Gap of an XYZ ferromagnet at its factorizing field on the Shastry–Sutherland lattice

Spins ½ sit on the Shastry–Sutherland lattice (each site has 4 axial bonds and 1 diagonal bond). H sums a term h over the bonds: P + Q on axial bonds and 2P + 2Q on diagonal bonds, where P projects on |↑↑⟩ − 3|↓↓⟩ and Q on the singlet. Bound the least nonzero level Δ in the limit of large tori.

All bounds are rounded outwards (lower ones down, upper ones up). The percentage width comes from the printed bounds.

In Pauli matrices, h = 1/2 − (2/5)XX′ − (1/10)YY′ − (1/5)(Z + Z′) on axial bonds and h = 1 − (4/5)XX′ − (1/5)YY′ − (2/5)(Z + Z′) on diagonal bonds. The two uniform products of |↑⟩ ± (√3/3)|↓⟩ have zero energy, and overlap by 1/2 per site. This H also governs the second moments of a random circuit of Haar gates on sites of dimension 2.

Upper bounds. Call one ground state's spin 0 and the orthogonal spin 1. Then h on axial bonds gives 01 the energy 4/5 and 11 the energy 2/5, with amplitude −1/5 for 01 ↔ 10 and −√3/5 for 01 ↔ 11; h on diagonal bonds gives 01 the energy 8/5 and 11 the energy 4/5, with amplitude −2/5 for 01 ↔ 10 and −2√3/5 for 01 ↔ 11. Waves of a few flips become orthogonal to both ground states on large tori. One flip spread evenly over all sites costs 4 × 3/5 + 1 × 6/5 = 18/5. The normalized uniform waves of one flip, two on axial bonds and two on diagonal bonds have the matrix [[18/5,−2√6/5,−2√6/5], [−2√6/5,8,−2/5], [−2√6/5,−2/5,36/5]], whose lowest level gives Δ ≤ 3.13. Bloch waves of all configurations within 1, 2, 3, 4 moves of one flip (14, 68, 348, 1860 per cell, 0.7 s) give 3.13, 3.03, 3.01, 3.00, and 81.1% of the best one's weight is on single flips.

Lower bounds come from H² ≥ γH. In H², products of disjoint bonds are ≥ 0, and adjacent ones obey {h,h′} ≥ −c(h + h′), with c set by the worse parity sector of three spins:
axial then axial, on ↑↑↑, ↓↓↑, ↓↑↓, ↑↓↓: h + h′ = [[2,−3,0,−3], [−3,14,−5,0], [0,−5,10,−5], [−3,0,−5,14]]/10, {h,h′} = [[1,−9,15,−9], [−9,45,−35,17], [15,−35,25,−35], [−9,17,−35,45]]/50, c = 2/5
axial then diagonal, on ↑↑↑, ↓↓↑, ↓↑↓, ↑↓↓: h + h′ = [[3,−3,0,−6], [−3,19,−10,0], [0,−10,15,−5], [−6,0,−5,23]]/10, {h,h′} = [[1,−9,15,−9], [−9,45,−35,17], [15,−35,25,−35], [−9,17,−35,45]]/25, c = 2√2/5 ≤ 0.566
Also h² = h on axial bonds and h² = 2h on diagonal bonds. So the weakest bonds, the axial ones, are left with γ = 1 − 6 × 2/5 − 2 × 0.566 ≈ −2.5, which proves nothing.

Knabe's argument squares the star of bonds at each site, which counts each adjacent pair once and each h² twice. The star of 5 has gap ≥ 0.619. Then the weakest bonds, the diagonal ones, are left with γ = 0.619 + 0.619 − 2 ≈ −0.76, which proves nothing.
The triangles of bonds have gap (23 − √73)/10 ≥ 1.445. Square each instead, correct the count of h², and pay c for the adjacent pairs left over. Then the weakest bonds, the diagonal ones, are left with γ = 2 × 1.445 − 2 − 4 × 0.566 ≈ −1.4, which proves nothing.

A semidefinite program instead splits H² − γH, sharing out its nearby products and each P and Q among clusters so that every cluster's operator is ≥ 0:
clusters added | shapes so far | unknown weights | Δ ≥ | seconds
three connected sites | 4 | 12 | fails (≈ −0.95) | 0.03
a site with its neighbours and all their mutual bonds | 5 | 38 | 0.650 | 0.1
loops of 3 and 4 sites | 6 | 42 | 0.919 | 0.1
all connected sets of 4 | 20 | 171 | 0.919 | 0.4
all connected sets of 5 | 72 | 1005 | 1.32 | 3
Without the products of disjoint bonds, the last row would give 0.486.

So 1.32 ≤ Δ ≤ 3.00, a width of 56% of the upper bound.